Raising a lower bound a few operators at a time: one C–N π bond and two lone pairs of the cation [NH2+]=CCl

The cation CH₃ClN⁺ (SMILES [NH2+]=CCl). It lies in the xy plane. Bond lengths in Å: N–C 1.29. We keep 6 electrons in 4 delocalized RHF/6-31G orbitals, named by their main parts, and freeze the other 26. Filled in the mean field: 1 = πz(N–C) + pz(Cl), 2 = p(Cl), 3 = πz(N–C) − pz(Cl). Empty: 4 = πz*(N–C).

Let a_p and b_p remove an up and a down electron from orbital p, and E_pq = a_p†a_q + b_p†b_q. Then H = Σ h_pq E_pq + ½ Σ (pq|rs) (E_pq E_rs − δ_qr E_ps) is defined by these rounded integrals, with h_pq = h_qp and (pq|rs) = (qp|rs) = (rs|pq). Any others are set to zero. That can drop small repulsion integrals, apart from their mean field, which we add to h. With that and the rounding, this H is only a model of the active space. Energies are in millihartree.
h11 = −2378, h22 = −2595, h33 = −2436, h44 = −2017, h13 = 189, h14 = 12, h34 = 102
(11|11) = 409, (11|22) = 290, (11|33) = 349, (11|44) = 430, (22|22) = 535, (22|33) = 393, (22|44) = 278, (33|33) = 406, (33|44) = 330, (44|44) = 515
(12|12) = 8, (13|13) = 127, (14|14) = 107, (23|23) = 21, (24|24) = 3, (34|34) = 61
(11|13) = 62, (11|14) = 4, (11|34) = 39, (22|13) = −111, (22|34) = −69, (33|13) = −40, (33|14) = 35, (33|34) = −19, (44|13) = 66, (44|14) = −63, (44|34) = 32
(12|23) = −12, (12|24) = 4, (13|14) = 31, (13|34) = 83, (14|34) = 38, (23|24) = −7

E₀ is the lowest energy of this finite-basis H for 6 electrons with total spin 0. ⟨H⟩ is linear in the moments γ_pq = ⟨E_pq⟩ and Γ(pq|rs) = ⟨E_pq E_rs⟩ − δ_qr γ_ps, the spin-free one- and two-electron reduced density matrices (RDMs). As H is real, we can take the state to be real, with γ_pq = γ_qp and Γ(pq|rs) = Γ(rs|pq) = Γ(qp|sr). Minimizing ⟨H⟩ over all values of the moments that meet a chosen set of necessary conditions is a semidefinite program, and gives a lower bound (the variational 2-RDM method, or bootstrap).

Our operators are the excitations E_pq, the triplet excitations M_pq = √6 b_p†a_q, the singlet pairs S_pq = b_q a_p + b_p a_q, the triplet pairs T_pq = √6 a_q a_p, the hole pairs S† and T†, and c_p = √2 a_p and c†. The square roots only clear fractions. Averaging a state over all directions of its spin leaves γ and Γ unchanged, so we always do so, for trial states too. Then γ and Γ determine the averages of our operators' products. Normal ordering gives
⟨E_pq†E_rs⟩ = δ_pr γ_qs + Γ(qp|rs)
⟨M_pq†M_rs⟩ = 3δ_pr γ_qs − Γ(qp|rs) − 2Γ(qs|rp)
⟨S_pq†S_rs⟩ = Γ(pr|qs) + Γ(ps|qr)
⟨T_pq†T_rs⟩ = Γ(pr|qs) − Γ(ps|qr)
For holes, add 2δ_pq w_rs + 2δ_rs w_pq − δ_ps w_rq − δ_rq w_ps to each Γ(pq|rs), where w = δ − γ.

The N-representability conditions that we impose are:
- Sum rules, two for the number of electrons and one for the total spin: R = Σ γ_pp − 6, R_pq = Σ_r Γ(pq|rr) − 5γ_pq and V_pq = Σ_r Γ(pr|rq) + γ_pq are zero.
- Box bounds: 0 ≤ γ_pp ≤ 2, 0 ≤ Γ(pp|qq) ≤ 4, and any other γ is within ±1 and Γ within ±2.
- ⟨A†A⟩ ≥ 0 for each single operator A above.
- The square O†O has ⟨O†O⟩ ≥ 0 for every real combination O of the operators in a chosen basis, so that their moment matrix ⟨A†B⟩ is positive semidefinite. It has a block for each type of operator, and the constant 1 counts as type E. Complete blocks give the P (S, T), Q (S†, T†) and G (E, M) conditions. With only two holes, Q alone would already be exact.

This H is small enough to diagonalize, so we do that first. To make a trial state, we take the main kets of the exact lowest state, and optimize and round their amplitudes. This trial state, which we don't normalize, gives an upper bound. In its kets, pq creates the singlet pair a_p†b_q† + a_q†b_p†, and pp creates a_p†b_p†.
ψ = 100|11 22 33⟩ − 12|22 33 44⟩ − 7|11 22 44⟩ + 6|13 22 44⟩ − 3|11 22 34⟩ − 3|14 22 33⟩
Its energy is U ≈ −9673.955, and its correlation energy, counted from its first ket, is 22. The orbitals hold 1.96, 2.00, 1.98 and 0.05 electrons, each rounded separately. By the gap we mean U minus the lower bound, and by a gain or loss a rise or fall of the lower bound. We also solve with complete blocks beforehand, and use that bound and E₀ to judge our progress and decide when to stop.

We start with these operators in the basis:
Complete blocks: S, T
The bound is then −10813.

At each step we look for single operators or small groups that would rule out the current minimizer, and shortlist them, mainly by cheap estimates that use ψ. We try each candidate by solving again, and keep the one that raises the bound most per operator. Those that we show or work through are picked afterwards: the winner, and a sample that favours large gains and violations. Choices are made before rounding, and ties or very near ties are broken arbitrarily. Gains, losses and computed bounds follow from the rounded gaps, so a very small gain or loss shows as zero. Moments, matrix entries, weights and other diagnostics are each rounded from unrounded values, so they can disagree in the last digits, or show as zero when small. Numbers are computed in floating point unless they are called proved. Proved bounds are rounded outwards, and the windows between them come from the printed numbers, as do percentages. By the minimizer we mean the optimal moments, taken near their analytic centre if they aren't unique.

The dual solution is a certificate: it writes ⟨H⟩ as the bound plus nonnegative terms, such as weighted squares. A term's slack is its value in ψ, so the slacks add up to the gap and show where the bound, or ψ, falls short. In a tight certificate, an operator's square can therefore have a large weight only if the operator nearly annihilates ψ. A certificate's split into squares isn't unique, so squares that we quote in different places can come from different splits.

Step 1. The gap is 1139. We try 22 candidates, and show 13.
Slack in each block or other part of the certificate, leaving out any that rounds to zero: box bounds 85, single operators 5, S 896, T 153.
Terms with most slack, taking at most one from each block: the square of S33 − 0.76 S13 − 0.5 S34 + 0.41 S14 + … with weight 67 has 380; the square of T34 + 0.71 T14 + 0.49 T13 with weight 76 has 111; 41(2 − Γ(13|22)) has 84.
(a) The minimizer has Γ(13|13) = −1.93 (0.02 in ψ; coefficient 127 in ⟨H⟩, counting every term with this moment), γ11 = 1.94, γ33 = 2, Γ(11|11) = 1.94 and Γ(33|33) = 2. For O = S11† + S33†,
⟨O†O⟩ = [4 − 4γ11 + 2Γ(11|11)] + [4 − 4γ33 + 2Γ(33|33)] + 4Γ(13|13) = 0.12 + 0.00 − 7.72 = −7.60, against 0.14 in ψ.
Adding S11† and S33† gains 194.
(b) The minimizer has Γ(11|13) = −1.19 (−0.01 in ψ; coefficient 124 in ⟨H⟩), γ13 = 0.14, Γ(11|33) = 3.87 and Γ(13|31) = −1.94. For O = M11 − M13,
⟨O†O⟩ = [3γ11 − 3Γ(11|11)] + [3γ33 − 2Γ(11|33) − Γ(13|31)] − 2[3γ13 − 3Γ(11|13)] = 0.00 + 0.20 − 7.98 = −7.78, against 0.20 in ψ.
Adding M11 and M13 gains 116.
(c) The minimizer has Γ(13|22) = 2 (−0.05 in ψ; coefficient −222 in ⟨H⟩) and Γ(13|13) = −1.93 (0.02 in ψ; coefficient 127 in ⟨H⟩). For A = E13, B = E31, C = E22 and D = E43,
⟨A†A⟩ = γ33 + Γ(13|31) = 0.06
⟨A†B⟩ = Γ(13|13) = −1.93, ⟨B†B⟩ = γ11 + Γ(13|31) = 0
⟨A†C⟩ = Γ(13|22) = 2, ⟨B†C⟩ = Γ(13|22) = 2, ⟨C†C⟩ = γ22 + Γ(22|22) = 1.15
⟨A†D⟩ = Γ(13|34) = −1.82, ⟨B†D⟩ = Γ(13|43) = −0.92, ⟨C†D⟩ = Γ(22|34) = 1.07, ⟨D†D⟩ = γ33 + Γ(34|43) = 0.99
So O = A + 0.9B − 0.8C + 0.6D has ⟨O†O⟩ = −13, against 3.6 in ψ.
Adding E13, E22, E31 and E43 gains 517.
Gains from other candidates: E13, E22 and E31 → 350; E13 and E31 → 180; E13, E31 and E43 → 285; M11 and M31 → 147; M12 and M32 → 181; M13, M14 and M33 → 351; M13 and M31 → 180; M13 and M33 → 136; S14† and S33† → 126; T12†, T23† and T24† → 314.
We keep E13, E22, E31 and E43.

Step 2. The gap is 622. We try 22 candidates, and show 10.
Terms with most slack: the square of S13 + 0.58 S11 + 0.4 S14 + 0.36 S34 + … with weight 87 has 260; the square of E31 + 0.63 E13 + 0.59 E43 − 0.42 E22 with weight 91 has 144.
(a) The minimizer has Γ(13|41) = 0.86 (0.05 in ψ; coefficient 62 in ⟨H⟩), γ33 = 1.65, γ34 = 0.10, γ44 = 0.48, Γ(13|31) = −1.39 and Γ(14|41) = −0.35. For O = E14 − 0.9 E13,
⟨O†O⟩ = [γ44 + Γ(14|41)] + 0.81[γ33 + Γ(13|31)] − 1.8[γ34 + Γ(13|41)] = 0.13 + 0.21 − 1.73 = −1.39, against 0.08 in ψ.
Adding E14 gains 33.
(b) The minimizer has Γ(11|13) = −1.23 (−0.01 in ψ; coefficient 124 in ⟨H⟩) and Γ(13|22) = 0.52 (−0.05 in ψ; coefficient −222 in ⟨H⟩). For A = E13, B = E11 and C = E22,
⟨A†A⟩ = γ33 + Γ(13|31) = 0.25
⟨A†B⟩ = γ13 + Γ(11|13) = −1.43, ⟨B†B⟩ = γ11 + Γ(11|11) = 3.62
⟨A†C⟩ = Γ(13|22) = 0.52, ⟨B†C⟩ = Γ(11|22) = 3.75, ⟨C†C⟩ = γ22 + Γ(22|22) = 4
So O = A + 0.8B − 0.7C has ⟨O†O⟩ = −2.7, against 0.13 in ψ.
Adding E11 gains 359.
(c) The minimizer has Γ(11|13) = −1.23 (−0.01 in ψ; coefficient 124 in ⟨H⟩), γ11 = 1.87, Γ(11|11) = 1.75 and Γ(11|33) = 3.16. For O = M11 − M31,
⟨O†O⟩ = [3γ11 − 3Γ(11|11)] + [3γ11 − 2Γ(11|33) − Γ(13|31)] + 6Γ(11|13) = 0.36 + 0.68 − 7.38 = −6.34, against less than 0.01 in ψ.
Adding M11 and M31 gains 140.
Gains from other candidates: E33 → 28; M11 and M13 → 98; M11, M13 and M31 → 140; M12 and M21 → 24; S11† and S13† → 152; S11† and S22† → 24; T13† and T14† → 61.
We keep E11, which counts the electrons in πz(N–C) + pz(Cl). To see why E11 and E22 go together, note that E11|11 22 33⟩ = E22|11 22 33⟩. So this ket of ψ is annihilated by E11 − E22. Its square averages to 0.065 in ψ, against 3.9 for E11 alone. The new certificate has E11 in the square of E13 + 0.82 E43 + 0.77 E11 − 0.75 E22 + …, with weight 68, and its cross terms with E11 supply 106 of the coefficient 378 of γ13 in ⟨H⟩.

Step 3. The gap is 263.4. We try 22 candidates, and show 10.
Slack by part: E 121, S 129, T 13.
(a) The minimizer has Γ(13|43) = −0.63 (0.00 in ψ; coefficient 166 in ⟨H⟩), Γ(33|33) = 1.46 (1.97 in ψ), γ11 = 1.81, γ33 = 1.73, γ44 = 0.78, Γ(11|44) = 1.17 and Γ(14|41) = −0.58. For O = S14† + S33†,
⟨O†O⟩ = [2 − γ11 − γ44 + Γ(11|44) + Γ(14|41)] + [4 − 4γ33 + 2Γ(33|33)] + 4Γ(13|43) = 0.00 + 0.00 − 2.52 = −2.52, against 0.01 in ψ.
Adding S14† and S33† gains 66.9.
(b) The minimizer has Γ(12|12) = −1.10 (0.00 in ψ; coefficient 8 in ⟨H⟩) and Γ(12|32) = 0.89 (0.00 in ψ; coefficient −24 in ⟨H⟩). For A = M21, B = M12 and C = M32,
⟨A†A⟩ = 3γ11 − 2Γ(11|22) − Γ(12|21) = 0.95
⟨A†B⟩ = −3Γ(12|12) = 3.31, ⟨B†B⟩ = 3γ22 − 2Γ(11|22) − Γ(12|21) = 0.58
⟨A†C⟩ = −3Γ(12|32) = −2.66, ⟨B†C⟩ = −Γ(12|23) − 2Γ(13|22) = 0.72, ⟨C†C⟩ = 3γ22 − 2Γ(22|33) − Γ(23|32) = 0.80
So O = A − 0.9B + 0.7C has ⟨O†O⟩ = −8.8, against 0.03 in ψ.
Adding M12, M21 and M32 gains 20.5.
(c) The minimizer has Γ(22|34) = 1.50 (−0.10 in ψ; coefficient −138 in ⟨H⟩), γ22 = 1.68, Γ(22|22) = 1.46, Γ(34|34) = −0.58 and Γ(34|43) = −0.24. For O = E34 + 0.7 E43 − 0.6 E22,
⟨O†O⟩ = [γ44 + Γ(34|43)] + 0.49[γ33 + Γ(34|43)] + 0.36[γ22 + Γ(22|22)] + 1.4Γ(34|34) − 2.04Γ(22|34) = 0.54 + 0.73 + 1.13 − 0.81 − 3.06 = −1.47, against 2.4 in ψ.
Adding E34 gains 75.7.
Gains from other candidates: E12, E21 and E32 → 16.2; E33 → 9.3; E41 → 11.1; E44 → 40.7; M12 and M21 → 5.2; M12, M21 and M23 → 16.6; M13 and M34 → 47.4.
We keep E34, which moves an electron from πz*(N–C) to πz(N–C) − pz(Cl). Since E34 puts an electron into the nearly full πz(N–C) − pz(Cl), it nearly annihilates ψ, and its square averages to only 0.020 there. The new certificate has E34 in the square of E13 + 0.48 E11 − 0.46 E22 + 0.46 E34 + …, with weight 111, and its cross terms with E34 supply −46 of the coefficient −138 of Γ(22|34) in ⟨H⟩.

In tables, O combines the new operators, and perhaps some already in the basis, so that its square has a negative average at the minimizer.

Step 4. The gap is 187.7. We try 22 candidates, and show 7.
Slack by part: single operators 11, E 36, S 126, T 15.
Terms with most slack: the square of S22 − 0.94 S13 − 0.9 S34 + 0.8 S33 + … with weight 6.7 has 57; the square of E13 + 0.5 E11 + 0.46 E31 − 0.46 E22 + … with weight 130 has 35; the square of T14 + 0.89 T34 − 0.32 T13 with weight 23 has 15.
add | O | ⟨O†O⟩ | in ψ | gain
E14 | E14 + 0.7 E13 − 0.4 E22 | −1.5 | 0.80 | 31.0
E41 | E31 + E41 + 0.7 E13 | −2.3 | 2.1 | 35.9
E44 | E13 + E44 + 0.9 E31 | −4.2 | 0.03 | 48.0
M11, M34 | M34 − 0.9 M11 | −3.1 | 0.05 | 23.8
S14†, S34† | S14† + 0.7 S34† | −0.63 | 0.010 | 12.0
S23†, S24† | S23† − 0.8 S24† | −1.3 | 0 | 20.4
T12†, T23†, T24† | T12† + T23† + T24† | −6.9 | 0 | 30.2
We keep E44, which counts the electrons in πz*(N–C). The new certificate has E44 in the square of E13 + 0.65 E11 − 0.65 E22 + 0.35 E44 + 0.21 E31 + …, with weight 97, and its cross terms with E44 supply 81 of the coefficient 132 of Γ(13|44) in ⟨H⟩.

Step 5. The gap is 139.7. We try 22 candidates, and show 9.
Terms with most slack: the square of S34 + 0.77 S13 − 0.75 S22 − 0.53 S33 + … with weight 13 has 61.
(a) The minimizer has Γ(13|41) = −0.94 (0.05 in ψ; coefficient 62 in ⟨H⟩) and γ34 = 0.35 (−0.05 in ψ; coefficient 204 in ⟨H⟩). For A = S13† and B = S14†,
⟨A†A⟩ = 2 − γ11 − γ33 + Γ(11|33) + Γ(13|31) = 0.07
⟨A†B⟩ = −γ34 + Γ(11|34) + Γ(13|41) = −0.65, ⟨B†B⟩ = 2 − γ11 − γ44 + Γ(11|44) + Γ(14|41) = 0
So O = A + B has ⟨O†O⟩ = −1.2, against less than 0.01 in ψ.
Adding S13† and S14† gains 26.5.
(b) The minimizer has Γ(23|23) = −1.48 (0.00 in ψ; coefficient 21 in ⟨H⟩), γ22 = 1.97, γ33 = 1.88, Γ(22|33) = 3.68 and Γ(23|32) = −1.84. For O = M23 − M32,
⟨O†O⟩ = [3γ33 − 2Γ(22|33) − Γ(23|32)] + [3γ22 − 2Γ(22|33) − Γ(23|32)] + 6Γ(23|23) = 0.12 + 0.39 − 8.88 = −8.37, against 0.05 in ψ.
Adding M23 and M32 gains 12.1.
(c) The minimizer has Γ(13|41) = −0.94 (0.05 in ψ; coefficient 62 in ⟨H⟩), γ34 = 0.35, γ44 = 0.29, Γ(13|31) = −1.71 and Γ(14|41) = −0.16. For O = E13 + E14,
⟨O†O⟩ = [γ33 + Γ(13|31)] + [γ44 + Γ(14|41)] + 2[γ34 + Γ(13|41)] = 0.17 + 0.13 − 1.18 = −0.88, against 0.075 in ψ.
Adding E14 gains 49.1.
Gains from other candidates: E41 → 36.3; M11 and M34 → 26.1; M12, M23 and M32 → 32.2; M21 and M32 → 18.4; S11†, S22† and S33† → 28.0; S13† and S22† → 19.0.
We keep E14, which moves an electron from πz*(N–C) to πz(N–C) + pz(Cl). Since E14 puts an electron into the nearly full πz(N–C) + pz(Cl), it nearly annihilates ψ, and its square averages to only 0.038 there. The new certificate has E14 in the square of E13 + 0.75 E31 + 0.74 E34 + 0.49 E14 + …, with weight 83, and its cross terms with E14 supply all of the coefficient 62 of Γ(13|14) in ⟨H⟩.

Step 6. The gap is 90.6. We try 22 candidates, and show 8.
Slack by part: single operators 1, E 10, S 80.
Terms with most slack: the square of S34 − 0.9 S22 + 0.89 S13 − 0.69 S33 + … with weight 8.2 has 59.
(a) The minimizer has Γ(11|14) = 0.16 (−0.05 in ψ; coefficient 8 in ⟨H⟩), γ11 = 1.92, γ14 = −0.106, γ44 = 0.17, Γ(11|11) = 1.91 and Γ(14|41) = −0.09. For O = E14 − 0.6 E11 + 1.1,
⟨O†O⟩ = [γ44 + Γ(14|41)] + 0.36[γ11 + Γ(11|11)] + 1.21 − 1.2[γ14 + Γ(11|14)] + 2.2γ14 − 1.32γ11 = 0.080 + 1.379 + 1.210 − 0.065 − 0.233 − 2.534 = −0.163, against 0.085 in ψ.
Adding the constant gains 12.8.
(b) The minimizer has Γ(23|23) = −1.55 (0.00 in ψ; coefficient 21 in ⟨H⟩). For A = M32, B = M23 and C = M21,
⟨A†A⟩ = 3γ22 − 2Γ(22|33) − Γ(23|32) = 0.22
⟨A†B⟩ = −3Γ(23|23) = 4.64, ⟨B†B⟩ = 3γ33 − 2Γ(22|33) − Γ(23|32) = 0.06
⟨A†C⟩ = −3Γ(12|32) = −2.57, ⟨B†C⟩ = 3γ13 − Γ(12|23) − 2Γ(13|22) = −0.47, ⟨C†C⟩ = 3γ11 − 2Γ(11|22) − Γ(12|21) = 0.06
So O = A − 0.9B + 0.4C has ⟨O†O⟩ = −10, against 0.1 in ψ.
Adding M21, M23 and M32 gains 31.1.
(c) The minimizer has Γ(23|23) = −1.55 (0.00 in ψ; coefficient 21 in ⟨H⟩), γ22 = 1.98, γ33 = 1.93 and Γ(23|32) = −1.91. For O = E23 + E32,
⟨O†O⟩ = [γ33 + Γ(23|32)] + [γ22 + Γ(23|32)] + 2Γ(23|23) = 0.02 + 0.07 − 3.10 = −3.01, against 0.02 in ψ.
Adding E23 and E32 gains 14.8, though neither helps alone.
Gains from other candidates: E33 → 12.8; M12 and M23 → 6.1; M12, M23 and M32 → 33.8; M23 and M32 → 14.8; S13†, S22† and S33† → 36.4.
We keep the constant.

Step 7. The gap is 77.8. We try 22 candidates.
The off-diagonal moments that lower the minimizer's energy most, relative to ψ, are Γ(22|34) = 0.16 (−0.10 in ψ; coefficient −138 in ⟨H⟩), γ13 = −0.11 (−0.02 in ψ; coefficient 378 in ⟨H⟩), Γ(23|23) = −1.48 (0.00 in ψ; coefficient 21 in ⟨H⟩) and Γ(14|14) = −0.49 (−0.23 in ψ; coefficient 107 in ⟨H⟩).
As a check, we then solve for each operator not yet in block E, with these gains: E12 → 0.0; E21 → 0.0; E23 → 0.0; E24 → 0.0; E32 → 0.0; E33 → 0.0; E41 → 13.7; E42 → 0.0.
The best of these is also the best of our candidates. We keep E41, which moves an electron from πz(N–C) + pz(Cl) to πz*(N–C). Note that E14|22 33 44⟩ = E41|11 22 33⟩. These kets have amplitudes −12 and 100 in ψ, so they cancel in E14 + 0.12 E41. Its square averages to 0.011 in ψ, against 0.038 for E14 alone. The new certificate has E41 in the square of E14 + 0.38 E34 + 0.18 E41 + 0.7 + …, with weight 175, and its cross terms with E41 supply 63 of the coefficient 107 of Γ(14|14) in ⟨H⟩.

Step 8. The gap is 64.1. We try 22 candidates, and show 10.
(a) The minimizer has Γ(23|23) = −1.50 (0.00 in ψ; coefficient 21 in ⟨H⟩) and Γ(12|32) = 0.91 (0.00 in ψ; coefficient −24 in ⟨H⟩). For A = M32, B = M23 and C = M21,
⟨A†A⟩ = 3γ22 − 2Γ(22|33) − Γ(23|32) = 0.10
⟨A†B⟩ = −3Γ(23|23) = 4.49, ⟨B†B⟩ = 3γ33 − 2Γ(22|33) − Γ(23|32) = 0
⟨A†C⟩ = −3Γ(12|32) = −2.73, ⟨B†C⟩ = 3γ13 − Γ(12|23) − 2Γ(13|22) = −0.19, ⟨C†C⟩ = 3γ11 − 2Γ(11|22) − Γ(12|21) = 0
So O = A − 0.9B + 0.5C has ⟨O†O⟩ = −11, against 0.1 in ψ.
Adding M21, M23 and M32 gains 43.7.
(b) The minimizer has Γ(23|23) = −1.50 (0.00 in ψ; coefficient 21 in ⟨H⟩), γ22 = 2, γ33 = 1.97, Γ(22|33) = 3.94 and Γ(23|32) = −1.97. For O = M23 − M32,
⟨O†O⟩ = [3γ33 − 2Γ(22|33) − Γ(23|32)] + [3γ22 − 2Γ(22|33) − Γ(23|32)] + 6Γ(23|23) = 0.00 + 0.09 − 9.00 = −8.91, against 0.05 in ψ.
Adding M23 and M32 gains 19.4.
(c) The minimizer has Γ(12|32) = 0.91 (0.00 in ψ; coefficient −24 in ⟨H⟩), γ11 = 1.94, γ13 = −0.08, Γ(12|21) = −1.94 and Γ(12|23) = 0.27. For O = E32 + 0.9 E23 − 0.6 E21,
⟨O†O⟩ = [γ22 + Γ(23|32)] + 0.81[γ33 + Γ(23|32)] + 0.36[γ11 + Γ(12|21)] + 1.8Γ(23|23) − 1.2Γ(12|32) − 1.08[γ13 + Γ(12|23)] = 0.03 + 0.00 + 0.00 − 2.70 − 1.09 − 0.21 = −3.97, against 0.02 in ψ.
Adding E21, E23 and E32 gains 43.7, though none of them helps alone.
Gains from other candidates: E12 and E23 → 13.6; E12, E23 and E32 → 43.7; M12 and M23 → 13.6; M12, M23 and M32 → 41.7; M21 and M32 → 13.7; S11† and S22† → 2.4; S13†, S22† and S33† → 41.9.
We keep M21, M23 and M32. The new certificate has M32 in the square of M21 − 0.87 M23 + 0.33 M32, with weight 12, and its cross terms with M32 supply all of the coefficient 21 of Γ(23|23) in ⟨H⟩.

Step 9. The gap is 20.36. We try 22 candidates.
Slack by part: E 3.9, M 0.1, S 16.4.
Terms with most slack: the square of S34 − 0.61 S11 − 0.54 S22 − 0.52 S44 + … with weight 6.6 has 15; the square of E34 + 0.97 E13 + 0.71 E31 + 0.66 E44 + … with weight 90 has 3.1.
Off the diagonal, the energy is lowered most by Γ(12|12) = −1.89 (0.00 in ψ; coefficient 8 in ⟨H⟩), Γ(22|34) = −0.03 (−0.10 in ψ; coefficient −138 in ⟨H⟩), Γ(14|14) = −0.29 (−0.23 in ψ; coefficient 107 in ⟨H⟩) and Γ(34|34) = −0.22 (−0.14 in ψ; coefficient 61 in ⟨H⟩).
As a check, we then solve for each operator not yet in block M, with these gains: M11 → 0.00; M12 → 10.52; M13 → 0.00; M14 → 0.00; M22 → 0.00; M24 → 0.68; M31 → 0.00; M33 → 0.00; M34 → 0.00; M41 → 0.00; M42 → 0.14; M43 → 0.00; M44 → 0.00.
The best of these is also the best of our candidates. We keep M12, which moves an electron from p(Cl) to πz(N–C) + pz(Cl) and flips its spin. The operator M12 − 1.5 M32 puts an electron into the combination of orbitals φ1 − 1.5φ3 (where φ_p is orbital p), which already holds 2.00 electrons. So its square averages to only 0.018 in ψ, against 0.11 for M12 alone. The new certificate has M12 in the square of M23 − 0.38 M21 + 0.28 M12 − 0.28 M32, with weight 11, and its cross terms with M12 supply 7.3 of the coefficient 8 of Γ(12|12) in ⟨H⟩.

Step 10. The gap is 9.84. We try 22 candidates.
As a check, we then solve for each operator not yet in block M, with these gains: M11 → 0.00; M13 → 0.00; M14 → 0.00; M22 → 0.00; M24 → 4.86; M31 → 0.00; M33 → 0.00; M34 → 0.00; M41 → 0.00; M42 → 2.73; M43 → 0.00; M44 → 0.00.
The best of these is also the best of our candidates. We keep M24, which moves an electron from πz*(N–C) to p(Cl) and flips its spin. The new certificate has M24 in the square of M24 + 0.5 M23 + 0.14 M32 − 0.09 M12 + …, with weight 17, and its cross terms with M24 supply all of the coefficient −14 of Γ(23|24) in ⟨H⟩.

Step 11. The gap is 4.98. We try 22 candidates, and show 10.
Slack by part: single operators 0.1, E 3.9, S 1.0.
(a) The minimizer has Γ(13|33) = 0.008 (−0.016 in ψ; coefficient −80 in ⟨H⟩), γ33 = 1.966 (1.982 in ψ), γ11 = 1.950, γ13 = −0.020, Γ(11|33) = 3.831, Γ(13|31) = −1.92 and Γ(33|33) = 1.966. For O = M33 + 0.6 M31,
⟨O†O⟩ = [3γ33 − 3Γ(33|33)] + 0.36[3γ11 − 2Γ(11|33) − Γ(13|31)] + 1.2[3γ13 − 3Γ(13|33)] = 0.000 + 0.039 − 0.101 = −0.062, against 0.0090 in ψ.
Adding M31 and M33 gains 0.05, though neither helps alone.
(b) The minimizer has Γ(11|13) = −0.032 (−0.010 in ψ; coefficient 124 in ⟨H⟩) and Γ(11|33) = 3.83 (3.90 in ψ). For A = S13†, B = S11† and C = S44†,
⟨A†A⟩ = 2 − γ11 − γ33 + Γ(11|33) + Γ(13|31) = 0
⟨A†B⟩ = −2γ13 + 2Γ(11|13) = −0.026, ⟨B†B⟩ = 4 − 4γ11 + 2Γ(11|11) = 0.09
⟨A†C⟩ = 2Γ(14|34) = −0.18, ⟨B†C⟩ = 2Γ(14|14) = −0.58, ⟨C†C⟩ = 4 − 4γ44 + 2Γ(44|44) = 3.81
So O = A + 0.9B + 0.2C has ⟨O†O⟩ = −0.10, against 0.004 in ψ.
Adding S11†, S13† and S44† gains 0.84.
Gains from other candidates: E23 and E24 → 0.30; M11, M31 and M33 → 0.10; S11†, S13† and S33† → 0.27; T12† and T23† → 0.13; T12†, T23† and T24† → 0.41; T13† and T14† → 0.30; T13† and T34† → 0.16; T23† and T24† → 0.30.
We keep S11†, S13† and S44†. Note that S11†|22 33 44⟩ = S44†|11 22 33⟩. These kets have amplitudes −12 and 100 in ψ, so they cancel in S11† + 0.12 S44†. Its square averages to 0 in ψ, against 0.056 for S11† alone. The new certificate has S44† in the square of S11† + 0.67 S13† + 0.17 S44†, with weight 24, and its cross terms with S44† supply 16 of the coefficient 107 of Γ(14|14) in ⟨H⟩.

Step 12. The gap is 4.14. We try 22 candidates, and show 11.
Terms with most slack: the square of E34 + 0.74 E31 + 0.71 E13 + 0.56 E44 + … with weight 116 has 2.2; the square of S44 − 0.49 S14 − 0.15 S34 + 0.13 S11 + … with weight 74 has 1.1.
(a) The minimizer has γ14 = −0.069 (−0.048 in ψ; coefficient 24 in ⟨H⟩) and γ44 = 0.082 (0.055 in ψ). For A = T12† and B = T24†,
⟨A†A⟩ = 6 − 3γ11 − 3γ22 + Γ(11|22) − Γ(12|21) = 0
⟨A†B⟩ = 3γ14 + Γ(12|24) − Γ(14|22) = −0.011, ⟨B†B⟩ = 6 − 3γ22 − 3γ44 + Γ(22|44) − Γ(24|42) = 0
So O = A + B has ⟨O†O⟩ = −0.022, against 0 in ψ.
Adding T12† and T24† gains 0.29.
(b) The minimizer has Γ(13|13) = −0.023 (0.02 in ψ; coefficient 127 in ⟨H⟩), Γ(34|34) = −0.23 (−0.14 in ψ; coefficient 61 in ⟨H⟩), γ11 = 1.947, γ33 = 1.975, γ44 = 0.08, Γ(11|11) = 1.94, Γ(14|14) = −0.28, Γ(33|33) = 1.960 and Γ(44|44) = 0.08. For O = S33† + 0.8 S11† + 0.2 S44†,
⟨O†O⟩ = [4 − 4γ33 + 2Γ(33|33)] + 0.64[4 − 4γ11 + 2Γ(11|11)] + 0.04[4 − 4γ44 + 2Γ(44|44)] + 3.2Γ(13|13) + 0.8Γ(34|34) + 0.64Γ(14|14) = 0.02 + 0.06 + 0.15 − 0.07 − 0.18 − 0.18 = −0.20, against 0.004 in ψ.
Adding S33† gains 1.60.
(c) The minimizer has Γ(11|11) = 1.937 (1.955 in ψ) and Γ(14|14) = −0.28 (−0.23 in ψ; coefficient 107 in ⟨H⟩). For A = S11†, B = S22† and C = S44†,
⟨A†A⟩ = 4 − 4γ11 + 2Γ(11|11) = 0.087
⟨A†B⟩ = 2Γ(12|12) = −0.012, ⟨B†B⟩ = 4 − 4γ22 + 2Γ(22|22) = 0.007
⟨A†C⟩ = 2Γ(14|14) = −0.559, ⟨B†C⟩ = 2Γ(24|24) = −0.043, ⟨C†C⟩ = 4 − 4γ44 + 2Γ(44|44) = 3.82
So O = A + B + 0.16C has ⟨O†O⟩ = −0.025, against 0.0062 in ψ.
Adding S22† gains 0.11.
Gains from other candidates: E21, E23 and E24 → 0.28; E21 and E24 → 0.23; E21, E24 and E32 → 0.25; M11, M34 and M43 → 0.40; M34 and M43 → 0.14; S14† → 0.60; T12†, T23† and T24† → 0.30; T23† and T24† → 0.03.
We keep S33†, which puts a singlet pair into πz(N–C) − pz(Cl). Note that S33†|11 22 44⟩ = S44†|11 22 33⟩. These kets have amplitudes −7 and 100 in ψ, so they cancel in S33† + 0.07 S44†. Its square averages to 0 in ψ, against 0.019 for S33† alone. The new certificate has S33† in the square of S33† − 0.74 S13† + 0.46 S11† + 0.12 S44†, with weight 22, and its cross terms with S33† supply 40 of the coefficient 127 of Γ(13|13) in ⟨H⟩.

Step 13. The gap is 2.535. We try 21 candidates, and show 7.
Slack by part: E 1.92, M 0.01, S 0.45, S† 0.16.
add | O | ⟨O†O⟩ | in ψ | gain
M11, M13, M34 | M11 − 0.8 M34 + 0.6 M13 | −0.043 | 0.011 | 0.460
M13, M31, M34 | M31 − M34 + 0.9 M13 | −0.068 | 0.024 | 0.291
S14† | S14† + 0.7 S33† | −0.033 | 0.0014 | 0.726
S34† | S13† + 0.9 S34† | −0.021 | 0.0042 | 0.868
T12†, T23† | T12† + T23† | −0.024 | 0 | 0.295
T13†, T34† | T13† + T34† | −0.0031 | 0 | 0.007
T14†, T34† | T14† + T34† | −0.024 | 0 | 0.295
We keep S34†, which puts a singlet pair into πz(N–C) − pz(Cl) and πz*(N–C). The new certificate has S34† in the square of S13† + 0.57 S34† + 0.47 S11† + 0.11 S44† + …, with weight 91, and its cross terms with S34† supply 104 of the coefficient 166 of Γ(13|34) in ⟨H⟩.

Step 14. The gap is 1.667. We try 22 candidates, and show 9.
Slack by part: E 1.25, M 0.02, S 0.22, S† 0.18.
Terms with most slack: the square of E34 + 0.8 E13 − 0.68 E22 + 0.64 + … with weight 102 has 0.93; the square of S44 − 0.83 S14 − 0.36 S34 + 0.11 S11 + … with weight 29 has 0.22.
add | O | ⟨O†O⟩ | in ψ | gain
E12, E23, E24 | E24 − 0.9 E23 + 0.3 E12 | −0.012 | 0.0033 | 0.075
E21, E23 | E21 + E23 | −0.012 | 0 | 0.092
E23, E24 | E23 − E24 | −0.0088 | 0 | 0.047
M11, M13, M34 | M11 − 0.7 M34 + 0.6 M13 | −0.034 | 0.0073 | 0.512
M22, M31 | M22 − 0.2 M31 | −0.0017 | 0.0014 | 0.014
S14† | S14† + 0.8 S33† | −0.036 | 0.0026 | 1.541
S22† | S11† + S22† + 0.2 S44† | −0.053 | 0.025 | 0.307
T12†, T23† | T12† + T23† | −0.035 | 0 | 0.590
T13†, T14†, T34† | T14† + 0.9 T34† − 0.6 T13† | −0.046 | 0 | 0.608
We keep S14†, which puts a singlet pair into πz(N–C) + pz(Cl) and πz*(N–C). The new certificate has S14† in the square of S14† + 0.71 S34† + 0.26 S33† + 0.15 S13† + …, with weight 143, and its cross terms with S14† supply 44 of the coefficient 78 of Γ(11|34) in ⟨H⟩.

With 21 operators added, the bound is −9674.081 and the gap is 0.126. We stop here, because little is left to gain in this way.

Gains from completing one block: E → 0.024; M → 0.078; S† → 0.089; T† → 0.014.
Completing every block, which gives all of P, Q and G, would leave a gap of 0.037. Adding the T1 and T2 conditions as well, ⟨O†O + OO†⟩ ≥ 0 for every cubic O, would leave 0.037.

To see which of the first 13 choices still matter, we take each out of the final basis in turn:
operators | gain when added | loss if removed now
E13, E22, E31, E43 | 517 | 41.3
E11 | 359 | 0.021
E34 | 75.7 | 0.381
E44 | 48.0 | 0.020
E14 | 49.1 | 0.339
1 | 12.8 | 0.046
E41 | 13.7 | 0.073
M21, M23, M32 | 43.7 | 56.6
M12 | 10.52 | 14.74
M24 | 4.86 | 4.24
S11†, S13†, S44† | 0.84 | 4.78
S33† | 1.60 | 3.25
S34† | 0.868 | 1.683

Call an orbital full if it holds over 1.5 electrons in ψ, empty if under 0.5, and otherwise half-full. This is what the bound loses when a whole class of operators is taken out of the basis, leaving aside the constant and any linear operators:
block | takes electrons from | puts them into | operators | loss
E | full | full | 4 | 97.6
E | empty | full | 2 | 17.45
E | full | empty | 2 | 0.358
E | empty | empty | 1 | 0.020
M | full | full | 4 | 57.0
M | empty | full | 1 | 4.24
S | full, full | – | 6 | 5.92
S | empty, full | – | 3 | 0.004
S | empty, empty | – | 1 | 5.92
S† | – | full, full | 3 | 4.82
S† | – | empty, full | 2 | 2.409
S† | – | empty, empty | 1 | 4.11
T | full, full | – | 3 | 0.000
T | empty, full | – | 3 | 0.000

A cheaper search takes the candidate with the highest score per operator at each step, without trying the others. Let −v be the lowest eigenvalue that the candidate's block would have at the minimizer, and s the average in ψ of that eigenvector's square. To offset the factors √6, we divide the violations in blocks M, T and T† by 3 before comparing them. From the same start, each score picks up to 13 operators, and stops sooner if it finds no candidate that fits. These are its picks, and the gap after each:
By the violation v: S11† and S33† → 945; S13† → 797; S14† → 579; S34† → 324; S22† → 284.5; S44† → 213.6; S12† and S23† → 160.1; S24† → 136.5; E23 and E24 → 114.9; E21 → 76.6.
By the relative violation v/(v + s): M21 and M24 → 1139; M23 → 1113; M32 → 1109; M12 → 910; S12† and S23† → 900; S24† → 836; T12† and T23† → 726; T24† → 619; S13† and S33† → 404.
By their product v²/(v + s): S11† and S33† → 945; S13† → 797; S14† → 579; S34† → 324; S22† → 284.5; S44† → 213.6; S12† and S23† → 160.1; S24† → 136.5; E23 and E24 → 114.9; E21 → 76.6.
The search above left 20.36 after 13 operators.

For a proof in whole numbers, we take the conditions that we chose, and leave out operators or split blocks wherever that loses little. We then search for whole numbers near their sum-of-squares certificate for 1000⟨H⟩, by lattice reduction and simulated annealing, having found nothing good enough for 40⟨H⟩, 100⟨H⟩ or 400⟨H⟩. Each Gram matrix Z below is given by its lower triangle. It is positive semidefinite, since in Gaussian elimination every pivot is positive, and so Σ Z_AB ⟨A†B⟩ ≥ 0.

1: 802512
E14: −63855 94023
E22: −241744 40434 78123
E34: 37132 −76763 −28682 63107
E31: 193841 −1998 −54976 −2168 49160
E11: −160497 −7608 43243 9394 −42061 37013
E13: −87276 −8517 22464 8706 −23514 21137 12294
E44: −62344 −12562 14471 11554 −17749 16613 9928 8415
E41: −7507 7010 3792 −5668 −847 30 −298 −682 533
Pivots: 802512, 88942, 249, 103, 66, 0.07, 20, 3.8, 0.07

M23: 66704
M21: 26905 32748
M24: 22560 −1942 31746
M32: −3466 1758 2333 2080
M12: 2302 −1272 −1364 −1359 892
Pivots: 66704, 21896, 18548, 44, 2.8

S44: 41446
S11: 5076 622
S13: 4972 609 597
S14: −2640 −323 −319 196
S33: 2834 347 340 −182 194
S22: 750 92 90 −46 51 14
Pivots: 41446, 0.33, 0.53, 17, 0.10, 0.05

S13†: 248666
S14†: 25123 151173
S33†: −13415 37329 117564
S11†: 47778 29138 43160 108855
S34†: 83110 101217 −19681 16648 101231
S44†: 16862 788 12416 18169 42 4123
Pivots: 248666, 148635, 106772, 81152, 983, 0.02

Single squares, with |O|² = O†O: 231751|S23†|² + 87276|S12†|² + 131935|T14†|²
Sum rules: −918835 R − 7781 R11 − 54792 R13 − 96220 R14 + 191299 R22 + 107518 R33 + 9604 R34 + 121251 R44 − 43686 V11 + 27092 V13 + 4116 V14 − 1950 V22 − 140034 V33 + 31120 V34 + 36696 V44
Subtract the averages of all these from 1000⟨H⟩. For example, these coefficients of 1000⟨H⟩ split as follows:
γ34: 204000 = 57230 (E) + 135360 (M) + 28310 (S†) − 16900 (sum rules)
Γ(12|21): 8000 = −33640 (M) + 87276 (single squares) − 45636 (sum rules)
Γ(13|22): −222000 = −65024 (E) − 102184 (M) − 54792 (sum rules)
Γ(13|31): 127000 = 61454 (E) + 597 (S) + 248666 (S†) − 183720 (sum rules) + 3 (remainder)
Γ(14|14): 107000 = 14020 (E) + 20304 (S) + 72676 (S†)
Γ(22|34): −138000 = −57364 (E) − 90240 (M) + 9604 (sum rules)
Γ(23|32): 21000 = −68784 (M) + 231751 (single squares) − 141984 (sum rules) + 17 (remainder)
The remainder is −9669494 − 2244γ22 − 43γ33 + 3Γ(13|31) − 2Γ(23|24) + 17Γ(23|32), which by the box bounds is at least −9674112.
So E₀ ≥ −9674112/1000. The computed bound was −9674.081, so this shorter proof gives up 0.031.

With the trial state, we have proved −9674.112 ≤ E₀ ≤ −9673.955, a window of 0.157, or 0.71% of ψ's correlation energy. Our earlier diagonalization gave E₀ ≈ −9673.992, so the lower bound is off by 0.120 and the upper by 0.037.